Sturm sequences for six atoms in a Kerr cavity with four excitations

A boson a and a spin 3 have H = Ua†²a² + δa†a + g(a†S⁻ + aS⁺), with a†a + Sᶻ = 1. Enclose the two lowest levels E₀ and E₁ for
  (a) U = 3, δ = −6, g = 1
  (b) U = −1, δ = 2, g = 3
  (c) U = −1, δ = −3, g = 2
  (d) U = −2, δ = 4, g = 3

Bounds are rounded outwards (lower ones down, upper ones up), and square roots are rounded up. Percentages come from the rounded numbers as printed, and are rounded up.

(a) In the states with k photons, for k = 0 to 4, H is tridiagonal, and the squared element from k to k + 1 is cₖ = g²(k + 1)(4 − k)(k + 3). The diagonal is d = (0, −6, −6, 0, 12), and c = (12, 24, 30, 24). With √c ≤ (3.5, 4.9, 5.5, 4.9), Gershgorin gives E₀ ≥ −16.4. Gaussian elimination writes H − E as a sum of squares, weighted by the pivots q₀ = d₀ − E and qₖ₊₁ = dₖ₊₁ − E − cₖ/qₖ. By Sylvester's law of inertia, as many are negative as there are levels below E. They are exact fractions, shown rounded:
E | pivots (rounded) | levels below E
−12.8 | 12.80, 5.86, 2.71, 1.71, 10.80 | 0
−12.7 | 12.70, 5.76, 2.53, 0.84, −3.83 | 1
−5.4 | 5.40, −2.82, 7.90, 1.60, 2.44 | 1
−5.3 | 5.30, −2.96, 7.40, 1.24, −1.99 | 2
So −12.8 < E₀ < −12.7 and −5.4 < E₁ < −5.3. E₁ − E₀ is 7.4 to within 1.4%.

(b) The diagonal is d = (0, 2, 2, 0, −4), and c = (108, 216, 270, 216). With √c ≤ (10.4, 14.7, 16.5, 14.7), Gershgorin gives E₀ ≥ −31.2.
E | pivots (rounded) | levels below E
−25.3 | 25.30, 23.03, 17.92, 10.23, 0.19 | 0
−25.2 | 25.20, 22.91, 17.77, 10.01, −0.38 | 1
−12.6 | 12.60, 6.03, −21.23, 25.32, 0.07 | 1
−12.5 | 12.50, 5.86, −22.36, 24.58, −0.29 | 2
So −25.3 < E₀ < −25.2 and −12.6 < E₁ < −12.5. E₁ − E₀ is 12.7 to within 0.8%.

(c) The diagonal is d = (0, −3, −8, −15, −24), and c = (48, 96, 120, 96). With √c ≤ (7, 9.8, 11, 9.8), Gershgorin gives E₀ ≥ −35.8.
E | pivots (rounded) | levels below E
−32.4 | 32.40, 27.92, 20.96, 11.68, 0.18 | 0
−32.3 | 32.30, 27.81, 20.85, 11.54, −0.02 | 1
−19.5 | 19.50, 14.04, 4.66, −21.24, 0.02 | 1
−19.4 | 19.40, 13.93, 4.51, −22.23, −0.28 | 2
So −32.4 < E₀ < −32.3 and −19.5 < E₁ < −19.4. E₁ − E₀ is 12.9 to within 0.8%.

(d) The diagonal is d = (0, 4, 4, 0, −8), and c = (108, 216, 270, 216). With √c ≤ (10.4, 14.7, 16.5, 14.7), Gershgorin gives E₀ ≥ −31.2.
E | pivots (rounded) | levels below E
−25.4 | 25.40, 25.15, 20.81, 12.43, 0.02 | 0
−25.3 | 25.30, 25.03, 20.67, 12.24, −0.35 | 1
−12.9 | 12.90, 8.53, −8.43, 44.93, 0.09 | 1
−12.8 | 12.80, 8.36, −9.03, 42.70, −0.26 | 2
So −25.4 < E₀ < −25.3 and −12.9 < E₁ < −12.8. E₁ − E₀ is 12.5 to within 0.8%.